13 + 2 unequal charges on the sphere S² with the Coulomb repulsion 1/r

15 classical particles lie on the unit sphere in ℝ³: 13 of kind A with charge q = 1 and 2 of kind B with charge q = 4. A pair at chord distance r has the energy qq′ times 1/r. Enclose the lowest total energy E₀.

Bounds are rounded outwards (lower ones down, upper ones up). Unless stated otherwise, gaps come from the printed bounds, and shares of the gap are rounded so that they add up.

With t = x·y = 1 − r²/2, two unit charges have f(t) = 1/(2 − 2t)^(1/2). The zonal polynomials of S² are P₁ = t, P₂ = (3t² − 1)/2, P₃ = (5t³ − 3t)/2, P₄ = (35t⁴ − 30t² + 3)/8, … By the addition theorem, Σ_ij z_i z_j P_k(t_ij) ≥ 0 for any weights z.

First take z = q. Then any h = Σ c_k P_k ≤ f with c₁, c₂, … ≥ 0 gives E₀ ≥ [441c₀ − 45h(1)]/2, as Σq = 21 and Σq² = 45. That is the Delsarte–Yudin problem for M = 49/5 ≈ 9.8 equal particles. If their low multipoles vanished, a particle's partners would have Σ t^j = M⟨t^j⟩ − 1, with the uniform average ⟨t^j⟩, that is −1, 2.2667, −1, 0.96, −1, … The best h of degree m touches f at the nodes t of their Gauss or Radau rule, with weights w, and proves 22.5 Σ w f. The table uses the unrounded t and w.
m | t (w) | f(t) | lower bound
1 | −0.114 (8.8) | 0.6701 | 132.6
2 | −1 (2.09), 0.162 (6.71) | 0.5000, 0.7726 | 140.16
3 | −0.671 (3.88), 0.326 (4.92) | 0.5471, 0.8611 | 143.08
4 | −1 (0.48), −0.578 (3.67), 0.346 (4.64) | 0.5000, 0.5629, 0.8745 | 143.31

A single h touches f at the same t for all pairs, whatever their charges. Instead give pairs of the kinds a and b their own h_ab = c_ab + Σ G_k[a, b] P_k ≤ f. If the matrices G_k are positive semidefinite, each multipole term T_k = ½ Σ_ij q_i q_j G_k[a_i, a_j] P_k(t_ij) is nonnegative, and E is a constant plus Σ_pairs qq′(f − h_ab) + Σ T_k. A certificate of degree 4, checked in interval arithmetic, is
h_AA = 0.84859 + 0.585 P₁ + 0.3602 P₂ + 0.1909 P₃ + 0.0671 P₄
h_AB = 0.80673 + 0.4618 P₁ + 0.2087 P₂ + 0.0656 P₃ + 0.0069 P₄
h_BB = 0.76501 + 0.3646 P₁ + 0.121 P₂ + 0.0226 P₃ + 0.0008 P₄
The G_k pass an exact positivity test, with determinants 3.2×10⁻⁵, 2.9×10⁻⁵, 1.1×10⁻⁵, 6.1×10⁻⁶. The constant is qq′c_ab for each pair, less ½q² Σ_k G_k[a, a] for each particle:
E₀ ≥ 78 × 0.84859 + 104 × 0.80673 + 16 × 0.76501 − 6.5 × 1.2032 − 16 × 0.509 = 146.3653.

Semidefinite programs give the best certificates. The middle columns are the dual optimum's nearest shell with at least 0.05 partners, as t (partners), and are uncertified.
degree | A around A | A around B | B around B | lower bound | seconds
1 | 0.002 (12) | −0.16 (13) | −0.348 (1) | 133.2 | 0.09
2 | 0.323 (9.28) | 0.082 (9.68) | −0.23 (1) | 141.31 | 0.1
4 | 0.609 (4.97) | 0.228 (8.38) | −0.312 (0.38) | 146.376 | 0.1
5 | 0.641 (4.13) | 0.299 (7.44) | −0.798 (1) | 146.972 | 0.2
6 | 0.649 (3.9) | 0.332 (6.71) | −0.789 (0.17) | 147.134 | 0.2
10 | 0.651 (3.87) | 0.332 (6.71) | −0.858 (0.2) | 147.139 | 0.4
18 | 0.651 (3.87) | 0.333 (6.69) | −0.854 (0.21) | 147.142 | 1.1

The best of 800 numerical descents (point group Cs) has its nearest pairs in these ranges (up to four in a row).
pairs | t (partners) | energy of all such pairs
A around A | 0.72 to 0.56 (3.69), 0.36 (0.31), 0.12 (0.15), 0.06 to −0.1 (3.08) | 62.838
A around B | 0.39 to 0.36 (4), 0.28 (1), 0.21 to 0.2 (2), −0.27 (1) | 75.843
B around B | −0.73 (1) | 8.597
So 147.142 ≤ E₀ ≤ 147.278. Relative to the correlation energy (the 50.72 saved over random positions), the gap is 7.8% with a single h of degree 4, and with matrices 28% at degree 1, 12% at 2, 1.8% at 4, 0.60% at 5, 0.28% at 6, 0.27% at 10 and 0.27% at 18.

From unrounded values, the last gap comes from f − h on AA pairs (30%), f − h on AB pairs (22%), T₄ (13%), T₆ (10%) and other terms, each no larger (25% in all). In the degree-18 certificate, the top eigenvectors of G₁, G₂, …, times the charges, weight a B 3.03, 2.12, 1.09, 0.04, −0.93, −1.61 times as much as an A, against the charge ratio 4.